Choosing moments to bound the energy of an eight-site piece of the square lattice in the Hubbard model

The sites, with one orbital each, lie on a square grid:

 1   2   3   4
     5   6
     7   8

The nine nearest-neighbour bonds are 1–2–3–4, 5–6, 7–8, 2–5, 3–6, 5–7 and 6–8. The Hamiltonian is H = −t Σ hᵢⱼ + U Σ nᵢ↑nᵢ↓, where hᵢⱼ = Σσ (c†ᵢσ cⱼσ + h.c.) hops along a bond. Here t = 1 and U = 6, so energies are in units of t.

E₀ is the lowest energy of this finite lattice model with four electrons. Which of nine families of constraints raise a lower bound on it most?

Bounds are rounded outwards (lower ones down, upper ones up), and in the table of candidates, shares between 1.5% and 2% are rounded down. Unless stated otherwise, gaps and percentages come from the printed numbers.

The one-electron levels are ±2.532, ±1.347, ±0.879 and 0 (twice), so four free electrons close a shell below a gap of 0.468, at a total of −7.76. With the interaction, the best determinant found, with Sᶻ = 1, gives E₀ ≤ −5.4784, and a Lanczos vector of spin 0 over 784 determinants gives E₀ ≤ −6.2758. Their difference, 0.7974, serves as the correlation energy.

A ground state makes the matrix ⟨A†B⟩ positive semidefinite for A, B in any list of operators, and has ⟨A†(Σnᵢ − 4)⟩ = 0, so the least ⟨H⟩ under these conditions is a lower bound. The first list has 1, cᵢσ, nᵢ, nᵢ↑nᵢ↓, cᵢ↑cᵢ↓, the spins Sᵢ and their adjoints. Averaging over spin rotations and the symmetry (1↔4, 2↔3, 5↔6, 7↔8) leaves 116 unknown moments, and the bound is −7.7588, which up to rounding is no better than dropping the interaction. No state has the optimal moments found. They make site 2 empty, single and double with probabilities p₀ = 0.333, p₁ = 0.667 and p₂ = 0.000, for which Cauchy–Schwarz limits √(⟨h₁₂⟩² + ⟨h₂₃⟩² + ⟨h₂₅⟩²) to √(8p₁)(√p₀ + √p₂) = 1.33, yet they have √(0.758² + 1.333² + 0.495²) = 1.61.

At site 2 the equations of motion are
  [c₂↑, H] = −c₁↑ − c₃↑ − c₅↑ + 6n₂↓c₂↑,
  [n₂↓c₂↑, H] = 6n₂↓c₂↑ − (n₂↓c₁↑ − S⁻₂c₁↓ + c†₁↓c₂↑c₂↓) − (n₂↓c₃↑ − S⁻₂c₃↓ + c†₃↓c₂↑c₂↓) − (n₂↓c₅↑ − S⁻₂c₅↓ + c†₅↓c₂↑c₂↓).
They suggest some of these nine candidates, each taken together with adjoints, spin-rotated images and i ↔ j:
- Hubbard operators: nᵢ↓cᵢ↑ on the 8 sites
- bond hops: c†ᵢσ cⱼσ′ on the 9 bonds
- spin-dressed electrons: Sᶻᵢcⱼ↑ + S⁻ᵢcⱼ↓ on the 9 bonds
- pair-dressed holes: c†ⱼ↓cᵢ↑cᵢ↓ on the 9 bonds
- spin twists: Sᵢ×Sⱼ on the 9 bonds
- assisted hops: Σσ (nᵢ,−σ − ½)c†ᵢσ cⱼσ on the 9 bonds
- distant spin dressings: Sᶻᵢcₖ↑ + S⁻ᵢcₖ↓ on the 10 pairs i, k two bonds apart
- distant hops: c†ᵢσ cₖσ′ on the 10 pairs i, k two bonds apart
- two-site density matrices: ρ ⪰ 0 on the 9 bonds

Each round tries every candidate left. The table gives the share of the remaining gap that it closes, and the best is kept. A row ends when its family is kept. We stop after six rounds. Figures for sets whose bounds aren't printed use unrounded values.

candidate | round 1 | round 2 | round 3 | round 4 | round 5 | round 6
Hubbard operators | 53%
bond hops | 41% | 18% | 6% | 7% | 7% | 11%
spin-dressed electrons | 0% | 69%
pair-dressed holes | 38% | 15% | 10% | 7% | 10%
spin twists | 0% | 0% | 0% | 0% | 0% | 0%
assisted hops | 26% | 34% | 11% | 13%
distant spin dressings | 0% | 27% | 36%
distant hops | 0% | 1% | 1.9% | 3% | 3% | 6%
two-site density matrices | 16% | 8% | 12% | 10% | 1% | 7%

round | added | moments | largest block | seconds for the kept set | E₀ ≥ | gap/correlation energy
1 | Hubbard operators | 160 | 8 | 0.03 | −6.9793 | 88%
2 | spin-dressed electrons | 336 | 17 | 0.1 | −6.4908 | 27%
3 | distant spin dressings | 645 | 27 | 0.3 | −6.4136 | 17%
4 | assisted hops | 917 | 27 | 0.6 | −6.3953 | 15%
5 | pair-dressed holes | 1234 | 36 | 1.2 | −6.3832 | 13%
6 | bond hops | 1417 | 36 | 2.2 | −6.3709 | 12%

The spin-dressed electrons work together with the Hubbard operators: they raise the bound by under 0.001 in round 1, but by 0.4885 in round 2. Once the Hubbard operators are in, the gain from bond hops falls from 0.608 to 0.124. Leaving one family out of the final set multiplies its gap by 1.71 (Hubbard operators), 2.6 (spin-dressed electrons), 1.68 (distant spin dressings), 1.20 (assisted hops), 1.16 (pair-dressed holes) and 1.13 (bond hops).

Here are some uncertified moments of the optima found, beside the symmetry-averaged trial state's. Spin correlations are left out where the energy needn't fix them yet.

moment | round 1 | round 2 | round 6 | trial state
⟨n₁⟩ | 0.386 | 0.391 | 0.405 | 0.412
⟨n₂⟩ | 0.628 | 0.576 | 0.567 | 0.564
⟨n₅⟩ | 0.490 | 0.519 | 0.513 | 0.504
⟨n₇⟩ | 0.496 | 0.513 | 0.515 | 0.520
⟨n₁↑n₁↓⟩ | 0.001 | 0.001 | 0.001 | 0.001
⟨n₂↑n₂↓⟩ | 0.007 | 0.016 | 0.016 | 0.017
⟨n₅↑n₅↓⟩ | 0.008 | 0.013 | 0.014 | 0.016
⟨n₇↑n₇↓⟩ | 0.003 | 0.009 | 0.011 | 0.014
⟨h₁₂⟩ | 0.919 | 0.855 | 0.847 | 0.857
⟨h₂₃⟩ | 0.780 | 0.765 | 0.770 | 0.823
⟨h₂₅⟩ | 0.682 | 0.601 | 0.554 | 0.451
⟨h₅₆⟩ | 0.697 | 0.804 | 0.818 | 0.872
⟨h₅₇⟩ | 0.806 | 0.796 | 0.806 | 0.825
⟨S₁·S₂⟩ | – | −0.035 | −0.031 | −0.036
⟨S₂·S₃⟩ | – | −0.138 | −0.151 | −0.180
⟨S₂·S₅⟩ | – | −0.047 | −0.046 | −0.022
⟨S₅·S₆⟩ | – | −0.111 | −0.097 | −0.111

The mean occupations per one-electron orbital, each rounded on its own, are:

level | round 1 | round 2 | round 6 | trial state
−2.532 | 1.839 | 1.859 | 1.814 | 1.810
−1.347 | 1.399 | 1.425 | 1.474 | 1.595
−0.879 | 0.756 | 0.518 | 0.489 | 0.307
0.000 | 0.001 | 0.053 | 0.067 | 0.094
0.879 | 0.003 | 0.050 | 0.036 | 0.040
1.347 | 0.0002 | 0.026 | 0.032 | 0.036
2.532 | 0.0001 | 0.014 | 0.021 | 0.024

With the multipliers checked in interval arithmetic, the families kept give −6.3709 ≤ E₀ ≤ −6.2758. For other values of U, here is the bracket with the first list and Hubbard operators, and the share of it that one more family closes.

U | −8 | −2 | 1 | 2 | 4 | 8 | 16
E₀ ≤ | −18.132 | −9.287 | −7.286 | −6.949 | −6.523 | −6.117 | −5.823
E₀ ≥ | −18.687 | −9.598 | −7.399 | −7.247 | −7.075 | −6.919 | −6.808
bond hops | 0.1% | 3% | 2% | 11% | 16% | 18% | 18%
spin-dressed electrons | 26% | 44% | 70% | 70% | 69% | 70% | 70%
pair-dressed holes | 18% | 14% | 32% | 28% | 19% | 13% | 7%
spin twists | 0% | 0% | 0% | 0% | 0% | 0% | 0%
assisted hops | 3% | 2% | 8% | 19% | 28% | 39% | 52%
distant spin dressings | 7% | 17% | 41% | 39% | 32% | 24% | 18%
distant hops | 0% | 0% | 0% | 0.1% | 1% | 1% | 1%
two-site density matrices | 10% | 14% | 12% | 14% | 10% | 6% | 4%